A Delsarte–Yudin test of the harmonic frame {0, 1, 3, 5, 9, 15} modulo 22 as a ground state of −ln r on ℂP⁵

N = 22 pure states of a system with 6 levels act as classical particles. Unit vectors x and y have the distance r = √(1 − |⟨x,y⟩|²). The energy E sums −ln r over all 231 pairs, and E₀ is its minimum. The candidate is the states with amplitudes ω^(ja)/√6, where ω = exp(2πi/22), a runs over 0, 1, 3, 5, 9, 15, and j = 0, …, 21.

Bounds are rounded outwards (lower ones down, upper ones up). Unlike other decimals, differences from a bound (also as percentages) use its printed value, and shares of the slack are rounded so that they add up.

Among the a, the differences 1, 2, …, 11 modulo 22 occur 1, 2, 1, 2, 1, 2, 1, 2, 1, 2, 0 times. So |Σ ω^(ja)|² = 5, 3, 5, 3, 5, 3, 5, 3, 5, 3, 16 for j = 1, …, 11, and dividing by 36 gives the squared overlaps.

With t = |⟨x,y⟩|², a pair has f(t) = −½ ln(1 − t). The zonal polynomials of ℂP⁵ are P₁ = (6t − 1)/5, P₂ = (28t² − 14t + 1)/15, P₃ = (120t³ − 108t² + 24t − 1)/35, P₄ = (495t⁴ − 660t³ + 270t² − 36t + 1)/70, P₅ = (2002t⁵ − 3575t⁴ + 2200t³ − 550t² + 50t − 1)/126, … Decimals are calculated from unrounded values, and then rounded.
t | partners n | f | P₁ | P₂ | P₃ | P₄ | P₅
1/12 | 10 | 0.04350569 | −1/10 | 1/540 | 23/2520 | −53/7680 | 8105/2239488
5/36 | 10 | 0.07476587 | −1/30 | −131/4860 | 1111/68040 | −0.0053676 | 1.7926×10⁻⁵
4/9 | 1 | 0.2938933 | 1/3 | 5/243 | −55/1701 | −43/10206 | 55999/7440174
So E/N = ½ Σ n f = 0.738304. The candidate's structure factors S_k = 1 + Σ n P_k are S₁ = 0, S₂ = 187/243, S₃ = 11/9, S₄ = 570295/653184, S₅ = 1.0439, so it's a 1-design. Any configuration's S_k are sums of squares, and for h = Σ c_k P_k,
2E/N = 22c₀ − h(1) + Σ n (f − h) + Σ_(k≥1) c_k S_k.
A bound needs h ≤ f and c₁, c₂, … ≥ 0.

Interpolating f at its own 1/12, 1/12, 5/36, 5/36, 4/9, 4/9 gives Newton coefficients 0.04350569, 0.5454545, 0.310116, 0.2375831, 0.288463, 0.3879792, and h = 0.09991901 + 0.5814616 P₁ + 0.3086325 P₂ + 0.1856035 P₃ + 0.08999774 P₄ + 0.02441827 P₅. It proves E₀/N ≥ 0.4540, and misses the candidate by (c₂S₂ + c₃S₃ + c₄S₄ + c₅S₅)/2 ≈ 0.284.

With S₁ = 0 the 21 partners have the mean t = 8/63, so Jensen's inequality suggests a tangent there. At t = 8/63, f = 0.06790077 and f′ = 0.5727273, so the tangent is h = 0.09062804 + 0.4772727 P₁. The slack f − h = (t − 8/63)² f⁽²⁾(ξ)/2 is nonnegative, like every derivative of f. Hence E₀/N ≥ (22c₀ − h(1))/2 ≈ (22 × 0.09062804 − 0.567901)/2, and
0.7129 ≤ E₀/N ≤ 0.7384.

These bounds differ by 0.0255, which is 8.2% of the 0.312 saved over random positions. Of the slack, 11.9% comes from t = 1/12, 0.9% from t = 5/36 and 87.2% from t = 4/9. The candidate is not a ground state: numerical descent reaches a verified E/N ≤ 0.7131, which is below the candidate's E/N by 0.0252, or 99% of the gap. So 0.7129 ≤ E₀/N ≤ 0.7131.